First stop band for sound in a laminate of five layers

Longitudinal waves cross an infinite laminate of period 1, obeying −(p u′)′ = λ w u with λ = (2πν)². Its layers have thicknesses d = 0.1, 0.35, 0.05, 0.15 and 0.35, moduli p = 4, 5, 50, 2 and 5, and densities w = 1.5, 2, 8, 1.5 and 3. Bound the frequencies ν₁ and ν₂ at the edges of the first gap.

Bounds are rounded outwards (lower ones down, upper ones up). Percentages come from the printed numbers, and those after “at least” are rounded down.

The edges are the two lowest antiperiodic eigenvalues λⱼ = 1/xⱼ, and by Hadamard's theorem the period's transfer matrix has (2 + tr T)/4 = Π(1 − λxⱼ). A layer with r = d/p, m = wd and φ² = λrm multiplies (u, pu′) by [[cos φ, r sin φ/φ], [−λm sin φ/φ, cos φ]]. The running product T is a power series with exact rational coefficients, shown here cut short and rounded:

through layer | r | m | T₁₁ | T₁₂ | T₂₁ | T₂₂
1 | 0.025 | 0.15 | 1 − 0.001875λ + 5.8594×10⁻⁷λ² | 0.025 − 1.5625×10⁻⁵λ | −0.15λ + 9.3750×10⁻⁵λ² | 1 − 0.001875λ + 5.8594×10⁻⁷λ²
2 | 0.07 | 0.7 | 1 − 0.036875λ + 0.00023888λ² | 0.095 − 0.0013310λ | −0.85λ + 0.010798λ² | 1 − 0.043875λ + 0.00030042λ²
3 | 0.001 | 0.4 | 1 − 0.037925λ + 0.00025711λ² | 0.096 − 0.0013940λ | −1.25λ + 0.025745λ² | 1 − 0.082075λ + 0.00084415λ²
4 | 0.075 | 0.225 | 1 − 0.14011λ + 0.0027835λ² | 0.171 − 0.0085705λ | −1.475λ + 0.045457λ² | 1 − 0.11211λ + 0.0019229λ²
5 | 0.07 | 1.05 | 1 − 0.28011λ + 0.012605λ² | 0.241 − 0.023560λ | −2.525λ + 0.25964λ² | 1 − 0.32841λ + 0.017467λ²

The full, unrounded product has
(2 + tr T)/4 ≈ 1 − 0.15213125 λ + 0.007517814 λ² − 0.0001405914 λ³ + 1.364665×10⁻⁶ λ⁴ − 8.073822×10⁻⁹ λ⁵ + …

The xⱼ are the Green's operator's eigenvalues, all positive, and Newton's identities give its traces sₙ = Σ xⱼⁿ:
s₁ = Σr Σm/4 = 0.241×2.525/4 = 0.15213125
s₂ ≈ 0.15213125 s₁ − 0.007517814 × 2 ≈ 0.008108289
s₃ ≈ 0.15213125 s₂ − 0.007517814 s₁ + 0.0001405914 × 3 ≈ 0.0005116039
s₄ ≈ 0.15213125 s₃ − 0.007517814 s₂ + 0.0001405914 s₁ − 1.364665×10⁻⁶ × 4 ≈ 3.280402×10⁻⁵
s₅ ≈ 0.15213125 s₄ − 0.007517814 s₃ + 0.0001405914 s₂ − 1.364665×10⁻⁶ s₁ + 8.073822×10⁻⁹ × 5 ≈ 2.117090×10⁻⁶

Since x₁ ≤ s₁, ν₁ ≥ 0.408 (Lyapunov, Krein). The ratio sₙ/sₙ₋₁ bounds x₁ from below, being a weighted mean of the xⱼ. Likewise the roots of (s₃ − xs₂)(s₅ − xs₄) = (s₄ − xs₃)² are Ritz values, and bound x₁ and x₂ from below. From these s₂ to s₅, x² − 0.0902779x + 0.00165047 ≈ 0, so x₁ ≥ 0.064812 and x₂ ≥ 0.0254. Each leaves less of s₅ for the other: x₁⁵ + x₂⁵ ≤ s₅, with x₂ ≤ x₁, gives x₁ ≤ 0.073235 and x₂ ≤ 0.0628. The exact traces confirm all four. Without rounding, in terms of ν = 1/(2π√x), and ending at other traces, against a true gap of about 0.04926 (uncertified, from the roots of 2 + tr T):

last trace | ν₁ | ν₂ | share of the gap proved
1 | ≥ 0.408 | ≥ 0.577 | none
2 | [0.530, 0.690] | ≥ 0.630 | none
3 | [0.562, 0.634] | ≥ 0.631 | none
4 | [0.578, 0.629] | [0.633, 2.152] | 8.12%
5 | [0.588, 0.626] | [0.635, 0.998] | 18.3%
6 | [0.600, 0.619] | [0.642, 0.703] | 46.7%
7 | [0.6091, 0.6120] | [0.6554, 0.6644] | 88.1%
8 | [0.61035, 0.61068] | [0.6591, 0.6604] | 98.3%
9 | [0.610489, 0.610526] | [0.65968, 0.65984] | 99.8%

Nine traces take 30 ms and forbid 0.610526 < ν < 0.65968, a band 7.7% as wide as its central frequency. By their upper bounds, the two edges supply at least 44% and 38% of s₁, and 61% and 38% of s₃. The travel time is Σ√(rm) ≈ 0.0612 + 0.221 + 0.0200 + 0.130 + 0.271, so Bragg's condition gives ν ≈ 0.711, above the gap.